The magnetization curve of a spin-(½, 1, ½) Heisenberg strip with three sites, one triangle and one hexagon per cell

Each cell n ∈ ℤ has spins aₙ, bₙ and cₙ of lengths ½, 1 and ½ (ħ = 1), and

H = H₀ − h Sᶻ_total, with H₀ = Σₙ [aₙ·bₙ + aₙ·cₙ + 0.5 aₙ·bₙ₊₁ + bₙ·cₙ + cₙ·aₙ₊₂].

Bound M, the ground state's Sᶻ per cell, for h ≥ 0.

Bounds on energies, M and h are rounded outwards (lower ones down, upper ones up). Widths come from the printed bounds.

Let e(h) be the ground-state energy per cell. At h = 2.4, the translates of

K = 0.8 a₂·b₂ + 0.2 a₃·b₃ + a₂·c₂ + 0.5 a₂·b₃ + b₂·c₂ + c₁·a₃ − 1.4 aᶻ₂ − aᶻ₃ − 0.9 bᶻ₂ − 1.5 bᶻ₃ − 1.1 cᶻ₁ − 1.3 cᶻ₂

add up to H. The lowest sectors of K begin at −3.917 for total Sᶻ = 1 (30 states), −3.980 for 2 (17), −3.903 for 3 (6) and −3.05 for 4 (1). So e(2.4) ≥ −3.980.

Below, L ≤ e comes in the same way from clusters of up to ten spins, with optimized weights. These are separate certificates, which are not printed, and L(2.4) = −3.684 improves on the bound from K. A matrix-product state with ⟨H₀⟩ ≤ ε and magnetization m (both rounded safely) gives e ≤ U = ε − hm, rounded up. Reversing all spins shows that M ≥ 0 for h > 0. A ground state at h is a trial state at h′, so (h′ − h)M ≤ U(h) − L(h′), and the best h′ on each side gives the last column. A cluster certificate proves M = 2 for h > 3.391.

h | ε | m | U | L | proved M
0 | −1.9241 | 0 | −1.9241 | −2.03 | within ±0.32
0.3 | −1.9241 | 0 | −1.9241 | −2.046 | 0 to 0.54
0.6 | −1.8105 | 0.25 | −1.9605 | −2.115 | 0 to 0.86
0.9 | −1.2219 | 1 | −2.1219 | −2.248 | 0.12 to 1.04
1.2 | −1.2219 | 1 | −2.4219 | −2.476 | 0.57 to 1.06
1.5 | −1.2219 | 1 | −2.7219 | −2.766 | 0.81 to 1.07
1.8 | −1.2219 | 1 | −3.0219 | −3.064 | 0.90 to 1.11
2.1 | −1.2219 | 1 | −3.3219 | −3.367 | 0.93 to 1.20
2.4 | −0.9929 | 1.0969 | −3.6254 | −3.684 | 0.95 to 1.35
2.7 | −0.5924 | 1.254 | −3.9782 | −4.039 | 1.01 to 1.50
3 | 0.0079 | 1.4642 | −4.3847 | −4.431 | 1.16 to 1.65
3.3 | 0.9547 | 1.7634 | −4.8645 | −4.878 | 1.44 to 1.96
3.6 | 1.75 | 2 | −5.45 | −5.45 | 2

The trial states stay at m ≈ 0 from h = 0 to 0.3, but with U − L up to 0.1219 there, M is held only loosely. The trial state at h = 0 has, averaged over n, ⟨aₙ·bₙ⟩ = −0.861, ⟨aₙ·cₙ⟩ = 0.193, ⟨aₙ·bₙ₊₁⟩ = −0.247, ⟨bₙ·cₙ⟩ = −0.895 and ⟨cₙ·aₙ₊₂⟩ = −0.238.

The trial states stay at m ≈ 1 (1/2 of saturation) from h = 0.9 to 2.1, but with U − L up to 0.1261 there, M is held only loosely. The trial state at h = 0.9 has, averaged over n, ⟨aᶻₙ⟩ = −0.303, ⟨bᶻₙ⟩ = 0.904, ⟨cᶻₙ⟩ = 0.399, ⟨aₙ·bₙ⟩ = −0.670, ⟨aₙ·cₙ⟩ = −0.253, ⟨aₙ·bₙ₊₁⟩ = −0.478, ⟨bₙ·cₙ⟩ = 0.376 and ⟨cₙ·aₙ₊₂⟩ = −0.436.

At h = 1.5, the rows 1.2 and 2.4 give (−2.476 + 2.7219)/0.3 ≤ M ≤ (−2.7219 + 3.684)/0.9. That interval depends on the cluster (a run of sites in the order a₁, b₁, c₁, a₂, …) as follows. The row c₁…b₃ beats the −3.980 of K on the same cluster, because K has simple weights in place of the optimal ones.

best of up to three clusters of each length, by the sum of both L | L(1.2) | L(2.4) | M(1.5) | width, as a part of saturation | time
c₁…b₃ | −2.891 | −3.978 | 0 to 1.40 | 70% | 0.07 s
a₁…a₃ | −2.7 | −3.739 | 0.07 to 1.14 | 54% | 0.2 s
a₁…b₃ | −2.593 | −3.727 | 0.42 to 1.12 | 35% | 0.3 s
c₁…b₄ | −2.51 | −3.709 | 0.70 to 1.10 | 20% | 0.8 s
first table (up to 10 spins) | −2.476 | −3.684 | 0.81 to 1.07 | 13% | 2 s

The rounded table can't prove an exactly flat plateau, but it limits how wide one can be. A state of magnetization M has ⟨H₀⟩ ≥ L + hM for every row of the first table. To be a ground state it must lie at or below every trial energy, which is possible only between the fields listed here for chosen values of M.

M | ⟨H₀⟩ ≥ | lowest h | highest h
0 | −2.03 | 0 | (−1.2219 + 2.03)/1 ≤ 0.81
1 | −1.264 | (−1.264 + 1.8105)/(1 − 0.25) ≥ 0.72 | (−0.5924 + 1.264)/(1.254 − 1) ≤ 2.65